Extinction rate of a population with infection, one-way infection, coalescence and pair reproduction

Each site of an infinite chain is empty (0) or holds a particle (1). Strings of adjacent sites change as follows:
1 → 0 at rate 1
10 → 11 and 01 → 11 at rate 0.25 each
10 → 11 at rate 0.75
11 → 10 and 11 → 01 at rate 0.5 each
110 → 111 and 011 → 111 at rate 0.5 each
Bound the gap α above the empty state: the supremum of the rates at which the mean particle number decays exponentially from every finite start.

Bounds are rounded outwards (lower ones down, upper ones up). The percentage width comes from the printed bounds.

Let [w] count the occurrences of a pattern w, with * for any site, and let a prime denote the expected rate of change. Empty sites can be eliminated, as in [10] = [1] − [11]. Then
[1]′ = 0.25[1] − 1.25[11] − [111]
[11]′ = 1.25[1] − 3.25[11] + 1.25[1*1] − 3.25[111] + 0.5[1*11] + 0.5[11*1] − [1111]
[1*1]′ = 2.25[11] − 2[1*1] − 3.25[111] + 1.25[1**1] − 0.75[1*11] − 1.5[11*1] + 0.5[1**11] − 0.5[1*111] + 0.5[11**1] − 0.5[111*1]
[111]′ = 2.25[11] + 1.25[1*1] − 8.5[111] + 1.5[1*11] + 0.75[11*1] − 3.25[1111] + [11*11] − [11111]

Lower bounds. These equations need not close. It is enough to find a combination F, at least a multiple of the particle number, with F′ ≤ −γF in every finite configuration; then α ≥ γ.
- F = [1] has F′ = 0.25[1] − 1.25[11] − [111]. On the configurations 1, 11, 101, 111, 1001, 1011, 1101, 1111, −F′/F is −0.25, 0.38, −0.25, 0.92, −0.25, 0.17, 0.17, 1.19. In general −F′ + 0.25F = 1.25[11] + [111] ≥ 0, which does not show decay.
- F = 12[1] − 5[11] = 7[1] + 5[01] has F′ = −3.25[1] + 1.25[11] − 6.25[1*1] + 4.25[111] − 2.5[1*11] − 2.5[11*1] + 5[1111]. On the configurations 1, 11, 101, 111, 1001, 1011, 1101, 1111, −F′/F is 0.27, 0.28, 0.53, 0.36, 0.27, 0.56, 0.56, 0.40. In general −F′ − 0.27F = 0.01[1] + 0.1[11] + 6.25[101] + 2[111] + 2.5[1011] + 2.5[1101] ≥ 0, so α ≥ 0.27.
- F = 50[1] − 24[11] − 12[1*1] + 9[111] = 23[1] + 15[01] + 12[001] + 3[011] has F′ = −17.5[1] + 8.75[11] + 5.25[1*1] − 9.5[111] − 15[1**1] + 10.5[1*11] + 12.75[11*1] − 5.25[1111] − 6[1**11] + 6[1*111] − 6[11**1] + 9[11*11] + 6[111*1] − 9[11111]. On the configurations 1, 11, 101, 111, 1001, 1011, 1101, 1111, −F′/F is 0.35, 0.35, 0.34, 0.40, 0.50, 0.38, 0.36, 0.40. In general −F′ − 0.32F = 0.09[1] + 1.75[11] + 0.8[111] + 3[0111] + 16.41[1001] + 4.5[1011] + 0.84[1101] + 1.41[01000] + 6[10011] + 4.59[11001] + 3[11011] ≥ 0, so α ≥ 0.32.

Upper bounds. Ending the process once its particles span more than 3 sites only speeds the decay. The shapes 1, 11, 101, 111 then have the generator G = [[−2.25,1.25,0,0], [3,−5.25,0,2.25], [2,0,−4.5,1.25], [0,3,2,−7.25]]. The vector f = (22, 24, 18, 17) has −Gf = (19.5, 21.75, 15.75, 15.25) ≤ 0.907f, so α ≤ 0.907. Widths 2, 4, 6, 9, 12 with f optimized give 1.31, 0.682, 0.496, 0.413, 0.3913 (the last in 3 s).

An F with F′ ≥ −γF likewise gives α ≤ γ. Linear programs over the patterns up to each length, verified in integers, give:
length | α ≥ | α ≤ | seconds
1 | fails (≈ −0.25) | 2.00 | 0.2
2 | 0.275 | 0.807 | 0.1
3 | 0.351 | 0.561 | 0.2
4 | 0.374 | 0.481 | 0.2
5 | 0.380 | 0.440 | 0.3
6 | 0.3821 | 0.418 | 0.6
8 | 0.3830 | 0.397 | 8

So 0.3830 ≤ α ≤ 0.3913, a width of 2.1% of the upper bound. Of the lengths tried, 2 is the first to prove exponential extinction.